Temple and Schur bounds for Fe₄ as a butterfly

All 4 sites are Fe³⁺ (s = 5/2). H = Σ J Sᵢ·Sⱼ over 5 bonds (model values, cm⁻¹):
J = 20 on 1–2
J = 10 on 1–3, 1–4, 2–4
J = 8 on 2–3
Bound E(S), the lowest energy of total spin S, and find the ground state's spin.

Bounds are rounded outwards (lower ones down, upper ones up), and the squared elements w and the terms of Schur's sum are rounded up. Errors and differences come from the printed numbers.

With S(…) summing spins, H is H₀ = 20 S₁·S₂ + 10 S(1,2)·S(3,4) plus V = −2 S₂·S₃. If S(1,2) and S(3,4) have spins a and b, H₀ has Kambe's levels ε = 5 a(a+1) − 5 b(b+1) + 5 S(S+1) − 175. Also −2 S₂·S₃ ≥ −2×(5/2)×(5/2) = −12.5.

By Weyl, a sector's nth level is at least its nth ε − 12.5; ρ is this bound for n = 2. Its first Kambe state has ⟨H⟩ = η ≥ E, where each bond of V adds J × projection factors × the dot product of the groups it joins. V's squared elements w to other states follow from 6j symbols, and only nonzero ones are listed. Temple gives E ≥ η − Σw/(ρ − η) if η < ρ. The Schur complement gives E ≥ L if L < ρ and Σ w/(ε − 12.5 − L) ≤ η − L.

S = 3, 24 multiplets: (a, b) = (2, 5) at ε = −235, (1, 4) at −205, (3, 5) at −205, (2, 4) at −185, …
  η = −235 − 2×(1/2)×(1/2)×(−12) = −229, and ρ = −217.5.
  To (1, 4) at −205: w = 2²×44/9 < 19.56
  To (3, 5) at −205: w = 2²×243/56 < 17.36
  To (2, 4) at −185: w = 2²×11/24 < 1.834
  To (3, 4) at −155: w = 2²×9/112 < 0.3215
  Temple: E ≥ −229 − 39.0755/11.5 ≥ −232.40.
  Schur: L = −231.67 works, as 19.56/14.17 + 17.36/14.17 + 1.834/34.17 + 0.3215/64.17 ≤ 1.381 + 1.226 + 0.054 + 0.006 = 2.667 ≤ 2.67.

S = 2, 21 multiplets: (a, b) = (3, 5) at ε = −235, (2, 4) at −215, (1, 3) at −195, (4, 5) at −195, …
  η = −235 − 2×(1/2)×(1/2)×(−18) = −226, and ρ = −227.5.
  To (2, 4) at −215: w = 2²×495/112 < 17.68
  To (4, 5) at −195: w = 2²×5/3 < 6.667
  To (3, 4) at −185: w = 2²×11/24 < 1.834
  To (4, 4) at −145: w = 2²×5/378 < 0.05292
  Temple fails, as η ≥ ρ.
  Schur: L = −231.17 works, as 17.68/3.67 + 6.667/23.67 + 1.834/33.67 + 0.05292/73.67 ≤ 4.818 + 0.282 + 0.055 + 0.001 = 5.156 ≤ 5.17.

S = 4, 24 multiplets: (a, b) = (1, 5) at ε = −215, (2, 5) at −195, (0, 4) at −175, (1, 4) at −165, …
  η = −215 − 2×(1/2)×(1/2)×(−6) = −212, and ρ = −207.5.
  To (2, 5) at −195: w = 2²×48/5 = 38.4
  To (0, 4) at −175: w = 2²×1925/432 < 17.83
  To (1, 4) at −165: w = 2²×11/36 < 1.223
  To (2, 4) at −145: w = 2²×56/135 < 1.66
  Temple: E ≥ −212 − 59.113/4.5 ≥ −225.14.
  Schur: L = −216.8 works, as 38.4/9.3 + 17.83/29.3 + 1.223/39.3 + 1.66/59.3 ≤ 4.13 + 0.609 + 0.032 + 0.028 = 4.799 ≤ 4.8.

S = 1, 15 multiplets: (a, b) = (4, 5) at ε = −215, (3, 4) at −205, (2, 3) at −195, (1, 2) at −185, …
  η = −215 − 2×(1/2)×(1/2)×(−24) = −203, and ρ = −217.5.
  To (3, 4) at −205: w = 2²×275/81 < 13.59
  To (4, 4) at −165: w = 2²×11/36 < 1.223
  To (5, 5) at −165: w = 2²×3/8 = 1.5
  To (5, 4) at −115: w = 2²×1/1296 < 0.003087
  Temple fails, as η ≥ ρ.
  Schur: L = −218.39 works, as 13.59/0.89 + 1.223/40.89 + 1.5/40.89 + 0.003087/90.89 ≤ 15.27 + 0.03 + 0.037 + 0.001 = 15.338 ≤ 15.39.

Diagonalization certifies −230.39863 ≤ E(3) ≤ −230.39862. Errors from that upper end, relative to η − E ≈ −229 + 230.39862 = 1.39862, with Schur and Ritz keeping the lowest Kambe states exactly:
  Weyl: ≥ −247.5 (1223%)
  Temple: ≥ −232.40 (143%)
  1 state: ≥ −231.67 (91%), ≤ −229 (100%)
  3 states: ≥ −230.473 (5.3%), ≤ −230.23 (12%)
  5 states: ≥ −230.4018 (0.23%), ≤ −230.3891 (0.68%)
  9 states: ≥ −230.39865 (<0.01%), ≤ −230.39843 (0.014%)

For other spins Weyl gives E(0) ≥ −187.5 from (0, 0), E(5) ≥ −187.5 from (0, 5), E(6) ≥ −117.5 from (1, 5), and no less for the rest. That leaves S = 2 and 3 open. With every sector diagonalized, E(3) ≤ −230.39862 and any other spin has E ≥ −227.372, so 3 is lowest, by at least 3.02662 cm⁻¹.